Lower bounds from smaller clusters, for charges (+5, −1, −2, −2) of masses (5, 1.5, 1.5, 1) in a plane

Four point charges move in a continuous plane, with H = Σ pᵢ²/2mᵢ + Σᵢ<ⱼ qᵢqⱼ/rᵢⱼ and ħ = 1. Particles 1 to 4 have charges +5, −1, −2, −2 and masses 5, 1.5, 1.5, 1. E is the bottom of the spectrum, at zero total momentum. Labels such as 12 name groups of particles. Bound E by splitting H.

Bounds are rounded outwards (lower ones down, upper ones up). Gaps, and percentages of them, come from the printed numbers.

If H is split into pieces, E is at least the sum of their ground energies. An attraction −g/r with kinetic energy νk²/2, where the momentum k is conjugate to the separation, has the ground energy −2g²/ν. An isolated pair has ν = 1/mᵢ + 1/mⱼ:
attracting pairs | g | ν | energy alone
12 | 5 | 13/15 | −57.69
13 | 10 | 13/15 | −230.8
14 | 10 | 1.2 | −500/3

Drop the repulsions (23, 24, 34) and divide each particle's kinetic energy equally among its attractions. Rounded down, the pairs get ν₁₂ = ν₁₃ = 11/15; ν₁₄ = 16/15, so E ≥ −2[25/(11/15) + 100/(11/15) + 100/(16/15)] ≥ −528.5. Better, particle 1 gives all to 13. Then ν₁₂ = 2/3; ν₁₃ = 13/15; ν₁₄ = 1, and E ≥ −2[25/(2/3) + 100/(13/15) + 100/1] ≥ −505.8.

At zero total momentum p₁ can be eliminated, and any combination Σcₙpₙ with cⱼ − cᵢ = 1 (and c₁ = 0) is conjugate to the separation of i and j. A semidefinite program picks
k₁₂ = p₂ + 0.048p₃ + 0.057p₄, ν₁₂ = 0.824
k₁₃ = 0.176p₂ + p₃ + 0.133p₄, ν₁₃ = 0.858
k₁₄ = 0.112p₂ + 0.07p₃ + p₄, ν₁₄ = 1.18
To three decimals, Σνk² is 0.865p₂² + 0.866p₃² + 1.198p₄² + 0.4p₂·p₃ + 0.398p₂·p₄ + 0.398p₃·p₄, and twice the kinetic energy is 0.867p₂² + 0.867p₃² + 1.2p₄² + 0.4p₂·p₃ + 0.4p₂·p₄ + 0.4p₃·p₄. Unrounded, the latter minus the former is positive semidefinite. So E ≥ −2[25/0.824 + 100/0.858 + 100/1.18] ≥ −463.3.

A triple can also keep part of a repulsion. Each takes a positive part of the kinetic form, which fixes its three ν (rounded here, with their shares of the isolated values; the rest of each is spent in triples that lack that pair). Its energy is at least inf (hφ)/φ for its Hamiltonian h and any φ > 0 (Barta). Here log φ is a polynomial of 255 terms in compactified distances, and Bernstein expansions verify the infimum. With optimized shares:
123: potential −2.6/r₁₂ − 2.2/r₁₃ + 2/r₂₃, with ν₁₂ = 0.4187 (48%), ν₁₃ = 0.1953 (23%), ν₂₃ = 0.4191 (31%). Its pair 13 alone would have −49.56, and the triple is above −53.81.
124: potential −2.4/r₁₂ − 2.5/r₁₄ + 2/r₂₄, with ν₁₂ = 0.4324 (50%), ν₁₄ = 0.3399 (28%), ν₂₄ = 0.5226 (31%). Its pair 14 alone would have −36.78, and the triple is above −40.44.
134: potential −7.8/r₁₃ − 7.5/r₁₄ + 4/r₃₄, with ν₁₃ = 0.6712 (77%), ν₁₄ = 0.8598 (72%), ν₃₄ = 1.1583 (69%). Its pair 13 alone would have −181.3, and the triple is above −232.18.
So E ≥ −53.81 − 40.44 − 232.18 ≥ −326.5.

From above, 200 correlated Gaussians give E ≤ −322.2, in ball arithmetic. Relative to that energy:
pieces | E ≥ | gap | seconds
pairs, equal shares | −528.5 | 64% | –
pairs, tuned shares | −505.8 | 57% | –
pairs, mixed momenta | −463.3 | 44% | 0.03
triples | −326.5 | 1.3% | 92
Thus −326.5 ≤ E ≤ −322.2, from the row for triples. Triples close 97% of the gap that pairs leave.

The rest is uncertified. The triples' own trial energies add up to −324.5, so up to about 47% of their gap comes from bounding them, and the rest from the splitting. With the repulsions dropped, the best triples would give about −461. In the Gaussian state the repulsion is 18.8 (23), 16.3 (24) and 70.8 (34), or 75% of the pairs' gap of 141.1. Each triple's mean in that state exceeds its bound. The last column is the loss, relative to |E|, of the best splitting without that triple and its copies.
triple | mean | excess, over all copies | loss without it
123 | −52.59 | 1.22 | 7.8%
124 | −39.12 | 1.32 | 6.2%
134 | −230.57 | 1.61 | 25%

The relaxations' optimal ⟨1/r⟩, beside the Gaussian state's:
pairs | coupling | pairs' optimum | triples' optimum | Gaussians
12 | −5 | 24.3 | 12 | 11.3
13 | −10 | 46.6 | 42 | 42.7
14 | −10 | 33.9 | 27 | 26.7
23 | +2 | dropped | 9.4 | 9.38
24 | +2 | dropped | 7.9 | 8.17
34 | +4 | dropped | 17 | 17.7